Cutting planes from counting electrons and coupling spins: 5 electrons in 5 orbitals of the radical cation of triacetylene with its C5–C6 bond stretched to 3.20 Å

C₆H₂⁺, the radical cation of triacetylene (SMILES C#CC#CC#C, with its heavy atoms numbered from the left), with its C5–C6 bond stretched from 1.22 to 3.20 Å. Bond lengths in Å: C4–C5 1.33. We keep 5 electrons in 5 atom-centred combinations of ROHF/6-31G orbitals of the doublet, and freeze the other 32. They are 1 = sp(C6), 2 = p(C4), 3 = p(C5), 4 = p(C6), 5 = sp(C5).

H = Σ h_pq E_pq + ½ Σ (pq|rs)(E_pq E_rs − δ_qr E_ps), where E_pq = a_p†a_q + b_p†b_q, and a and b annihilate up and down electrons. Our bounds are for this finite model, defined by these rounded integrals, with h_pq = h_qp, (pq|rs) = (qp|rs) = (rs|pq) and all others zero. All energies are in millihartree.
h11 = −2119, h22 = −1433, h33 = −1429, h44 = −1809, h55 = −1615, h15 = −60, h23 = −130, h34 = −3
(11|11) = 640, (11|22) = 127, (11|33) = 188, (11|44) = 547, (11|55) = 236, (22|22) = 586, (22|33) = 318, (22|44) = 112, (22|55) = 269, (33|33) = 611, (33|44) = 159, (33|55) = 553, (44|44) = 596, (44|55) = 198, (55|55) = 681
(14|14) = 92, (15|15) = 3, (23|23) = 5, (25|25) = 2, (35|35) = 47, (45|45) = 1
(11|15) = −10, (11|23) = −4, (11|24) = 1, (11|34) = −1, (22|15) = −4, (22|23) = −11, (22|34) = −1, (33|15) = −15, (33|23) = −18, (33|34) = −2, (44|15) = −3, (44|23) = −3, (44|24) = 1, (44|34) = −1, (55|15) = −16, (55|23) = −22, (55|34) = −1
(13|35) = −1, (14|35) = 3, (14|45) = 4, (15|23) = 1, (25|35) = −6

How far can a lower bound on the energy E of the lowest doublet be raised by linear inequalities that can be derived by hand, with no new matrix conditions? The variational 2-RDM (two-electron reduced density matrix) lower bound, or bootstrap, is a semidefinite program. Its unknowns are the one- and two-body moments (expectation values), and it minimizes ⟨H⟩ under conditions that the true state meets. The moments that it finds, the minimizer, need not be those of any state. They can be taken real, and averaged over spin rotations and the changes of orbitals' signs that leave H unchanged. For an open shell, averaging over rotations makes the program smaller but the bound weaker. We start with the sum rules ⟨N⟩ = 5, ⟨E_pq N⟩ = 5⟨E_pq⟩ and ⟨S²⟩ = ¾, and with ⟨O†O⟩ ≥ 0 for every O that removes two electrons (the P condition), adds two (Q) or moves one (G). At each step we try several further conditions, and keep the cheapest that gains at least two thirds as much as the best.

For orbital 1, say, α1 = a1†a1, β1 = b1†b1, α1′ = 1 − α1, n1 = E11, m1 = 2 − n1, q1 = n1 − 1, S1 is its spin, and z1, s1 and d1 project on zero, single and double occupation. A configuration lists the number of electrons in each orbital. The upper bound comes from a truncated configuration-interaction (CI) trial state, here CI in the configurations 21110, 22010, 11111, 12011, 20210, 10211, 01112 and 02012, at −6331.551. Its main configurations, with their weights rounded down, are 21110 47.2%, 22010 23.3%, 11111 12.6%, 12011 10.7%, 20210 4.8%, 10211 0.92%. We build several such states with the help of full CI, which is affordable here, and pick one with a small error. Full CI also guides the search, by showing how much is left to gain. Numbers are computed in floating point unless they are called proved. Proved bounds are rounded outwards. Unproved energies and gains can be off by 1 in their last digit, as we round them so that they add up. Working uses the printed numbers, an expectation value given without working uses the unrounded moments, and a 0 may be a small number rounded.

Step 1. P, Q and G give −6339.232, which leaves a gap of 7.681. We show a few of the moments, rounded, in units of 10⁻⁴. We mostly pick ones that differ a lot from the trial state's, or that a test below depends on.
moment | meaning | trial state | minimizer
n5 | electrons in sp(C5) | 2477 | 3303
q4 | excess electrons in p(C6) | 0 | −189
m1q4 | holes in sp(C6) times excess electrons in p(C6) | 0 | 248
q4n5 | excess electrons in p(C6) times electrons in sp(C5) | 0 | 190
S1·S4 | spin correlation of sp(C6) and p(C6) | 373 | 508
S1·S5 | spin correlation of sp(C6) and sp(C5) | −1718 | −2113
E41² | a pair from sp(C6) to p(C6) | 0 | −127
Against the trial state, the minimizer changes the terms of H that move no electrons by −8.31. Among the others, it saves most on moving a pair from sp(C6) to p(C6) (−1.17), then an electron from sp(C6) to sp(C5) (−0.49), then an electron from p(C5) to p(C6) (−0.44).

To find the numbered tests, we scan thousands of simple inequalities at the minimizer, and pick a few that it breaks, favouring short ones with a large estimated gain.

(1) X = m1 − q4, or 3 less the electrons in sp(C6) and p(C6), takes integer values, so X² ≥ X.
⟨X⟩ = ⟨m1 − q4⟩ = 2960 − (−189) = 3149
⟨X²⟩ = ⟨1 + m1 + 2 z1 − s4 − 2 m1q4⟩ = 10000 + 2960 + 2(24) − 9801 − 2(248) = 2711
⟨½X(X − 1)⟩ = ½(2711) − ½(3149) = −219, which is impossible. The trial state gives 22.

(2) An orbital that is empty or doubly occupied acts as a spin ½ (Anderson's pseudospin), which adding a pair flips. W = ¼[(n4 − 1)(n5 − 1) − (E45² + E54²)] is a product of the pseudospins of p(C6) and sp(C5). It is ¼ or −¾ if neither is singly occupied, and otherwise 0. So W ≤ ¼(1 − s4).
⟨¼(1 − s4) − W⟩ = ⟨¼ + ¼ q4 − ¼ s4 − ¼ q4n5 + ½ E54²⟩ = 2500 + ¼(−189) − ¼(9801) − ¼(190) + ½(−3) = −46.5, which is impossible. The trial state gives 0.

(3) W = 5 S1·S5 − 3 S1·S4 vanishes unless sp(C6) has an unpaired electron. If only orbital 5 has one too, W ≥ −15/4, and if only 4 has, W ≥ −¾. If both have, W is ½ in the quartet and −4 or 3 in the doublets. So W ≥ −4 s1.
⟨4 s1 + 5 S1·S5 − 3 S1·S4⟩ = 4(2913) + 5(−2113) − 3(508) = −437, which is impossible. The trial state gives 25.8.

A triangle inequality says that the probabilities of an occupation pattern on three spin orbitals and of its opposite have a nonnegative sum.
A condition's cost is its number of Lagrange multipliers: one for an equation or inequality, and r(r + 1)/2 for each spin block with r rows, which makes 1000 for P, Q and G. Its gain is the rise in the bound when we add it and solve again.
condition | cost | gain
(1) alone | 1 | 3.756
(2) alone | 1 | 0.418
(3) alone | 1 | 0.508
(1) for every choice of orbitals | 10 | 4.076
(2) for every choice of orbitals | 20 | 0.418
(3) for every choice of orbitals | 60 | 0.508
all triangle inequalities | 240 | 2.937
We keep (1) alone, and the gap falls to 3.925.

Step 2.
moment | meaning | trial state | minimizer
m1n5 | holes in sp(C6) times electrons in sp(C5) | 2522 | 2892
m1q4 | holes in sp(C6) times excess electrons in p(C6) | 0 | 70
S1·S5 | spin correlation of sp(C6) and sp(C5) | −1718 | −1924
S2·S4 | spin correlation of p(C4) and p(C6) | 27 | 219
E51 | an electron from sp(C6) to sp(C5) | 6181 | 6498

(4) X = α4 + β4 − α1′ takes integer values, so X(X − 1) ≥ 0.
⟨½X(X − 1)⟩ = ⟨α1′ − α1′α4 − α1′β4 + α4β4⟩ = 1368 − 559 − 844 + 3 = −32, which is impossible. The trial state gives 0.

(5) W = 3 S1·S5 − 5 S1·S4 vanishes unless sp(C6) has an unpaired electron. If only orbital 5 has one too, W ≥ −9/4, and if only 4 has, W ≥ −5/4. If both have, W is −½ in the quartet and −3 or 4 in the doublets. So W ≥ −3 s1.
⟨3 s1 + 3 S1·S5 − 5 S1·S4⟩ = 3(2603) + 3(−1924) − 5(427) = −98, which is impossible. The trial state gives 283. Mixing in 98/381 ≈ 26% of the trial state would repair it, so alone it can close at most that much of the gap.

(6) X = n5 − m1, the electrons in sp(C6) and sp(C5) less 2, takes integer values, so X² ≥ X.
⟨X⟩ = ⟨n5 − m1⟩ = 2832 − 2737 = 95
⟨X²⟩ = ⟨m1 + n5 + 2 z1 + 2 d5 − 2 m1n5⟩ = 2737 + 2832 + 2(67) + 2(48) − 2(2892) = 15
⟨½X(X − 1)⟩ = ½(15) − ½(95) = −40, which is impossible. The trial state gives 0.

condition | cost | gain
(4) alone | 1 | 0.567
(5) alone | 1 | 0.019
(6) alone | 1 | 0.320
(3) alone | 1 | 0.581
(4), (5) and (6) | 3 | 0.826
(6) for every choice of orbitals | 10 | 0.320
(4) for every choice of orbitals | 20 | 0.644
(5) for every choice of orbitals | 60 | 0.019
all triangle inequalities | 240 | 0.780
We keep (3) alone, and the gap falls to 3.344.

Step 3.
moment | meaning | trial state | minimizer
m1q4 | holes in sp(C6) times excess electrons in p(C6) | 0 | 52
q4n5 | excess electrons in p(C6) times electrons in sp(C5) | 0 | 53
S2·S4 | spin correlation of p(C4) and p(C6) | 27 | 226
S3·S4 | spin correlation of p(C5) and p(C6) | −29 | −165
E51 | an electron from sp(C6) to sp(C5) | 6181 | 6459

(7) X = α4 + β4 − α5 takes integer values, so X(X − 1) ≥ 0.
⟨½X(X − 1)⟩ = ⟨α5 + α4β4 − α4α5 − β4α5⟩ = 1404 + 3 − 515 − 915 = −23, which is impossible. The trial state gives 0.

(8) X = m1 − 2 q4 takes integer values, so X² ≥ X.
⟨X⟩ = ⟨m1 − 2 q4⟩ = 2734 − 2(−23) = 2780
⟨X²⟩ = ⟨4 + m1 + 2 z1 − 4 s4 − 4 m1q4⟩ = 40000 + 2734 + 2(48) − 4(9970) − 4(52) = 2742
⟨½X(X − 1)⟩ = ½(2742) − ½(2780) = −19, which is impossible. The trial state gives 22. So alone it can close at most 19/41 ≈ 46% of the gap.

(9) W = ¼[(n4 − 1)(n5 − 1) + (E45² + E54²)] is a product of the pseudospins of p(C6) and sp(C5). It is ¼ or −¾ if neither is singly occupied, and otherwise 0. So W ≤ ¼(1 − s4).
⟨¼(1 − s4) − W⟩ = ⟨¼ + ¼ q4 − ¼ s4 − ¼ q4n5 − ½ E54²⟩ = 2500 + ¼(−23) − ¼(9970) − ¼(53) − ½(−5) = −9, which is impossible. The trial state gives 0.

condition | cost | gain
(7) alone | 1 | 0.206
(8) alone | 1 | 0.066
(9) alone | 1 | 0.042
(4), (5) and (6) | 3 | 0.377
(7) for every choice of orbitals | 20 | 0.206
(8) for every choice of orbitals | 20 | 0.066
(9) for every choice of orbitals | 20 | 0.043
all triangle inequalities | 240 | 0.368
We keep (4), (5) and (6), and the gap falls to 2.967.

Step 4.
moment | meaning | trial state | minimizer
s2 | p(C4) singly occupied | 6002 | 6032
q2q4 | excess electrons in p(C4) times excess electrons in p(C6) | 0 | −27
S2·S4 | spin correlation of p(C4) and p(C6) | 27 | 230
S3·S4 | spin correlation of p(C5) and p(C6) | −29 | −194
E51 | an electron from sp(C6) to sp(C5) | 6181 | 6424
Against the trial state, the minimizer changes the terms of H that move no electrons by +1.59. Among the others, it saves most on moving an electron from sp(C6) to sp(C5) (−4.39).

(10) X = α2 + β2 + α3 + α4 + β4 − 2 takes integer values, so X(X − 1) ≥ 0.
⟨½X(X − 1)⟩ = ⟨3 − 2 α2 − 2 β2 − 2 α3 − 2 α4 − 2 β4 + α2β2 + α2α3 + β2α3 + α2α4 + β2α4 + α2β4 + β2β4 + α3α4 + α3β4 + α4β4⟩ = 30000 − 2(6407) − 2(6407) − 2(3572) − 2(5016) − 2(5016) + 3391 + 2 + 2991 + 3281 + 3128 + 3128 + 3281 + 1728 + 1857 + 37 = −12, which is impossible. The trial state gives 0.

condition | cost | gain
(10) alone | 1 | 0.101
(7) alone | 1 | 0.000
(10) for every choice of orbitals | 30 | 0.109
all triangle inequalities | 240 | 0.038
The last addition has cut the gain of (7) from 0.206 to 0.000. We keep (10) alone, and the gap falls to 2.866.

In one more step we solve with 7 conditions, but the one that we would keep narrows the gap by under 1%. We stop without it.

Erdahl's T1 condition is ⟨O†O + OO†⟩ ≥ 0 for any sum O of products of three annihilators. The three-body terms cancel. T2 is like T1, but for products of a creator followed by two annihilators. T2′ extends T2 by letting each of its two squares add its own single annihilators, on any of the same orbitals, to O.
These four additions cost 6, and close 63% of the gap. Leaving out each addition in turn would lose 1.944, 0.219, 0.202 and 0.101. For comparison, P, Q and G would leave 3.603 with all of T1 at a cost of 875, or 0.885 with all of T2′ at a cost of 10455. On top of all of T2′, our inequalities would still gain 0.175, so it doesn't imply them all.

For the member of the multiplet with Sz = S, which S₊ annihilates, instead of the average over rotations, P, Q and G alone would cost 2795 and leave an energy gap of 3.085.

For the conditions that we kept, the Lagrange multipliers write H as a constant plus terms with nonnegative expectation values (a sum-of-squares certificate, too long to print). Rounding them and the trial state, checking in exact arithmetic and rounding the result outwards proves −6334.418 ≤ E ≤ −6331.551.
Evaluating the certificate in the trial state shows where the remaining gap is, rounded so as to add up: 0.403 in P, 0.431 in Q, 1.294 in G, 0.694 in (1) and 0.044 in (3). The other conditions have under 0.001 each. Full CI gives −6331.964, so 0.413 of the gap is the trial state's own error.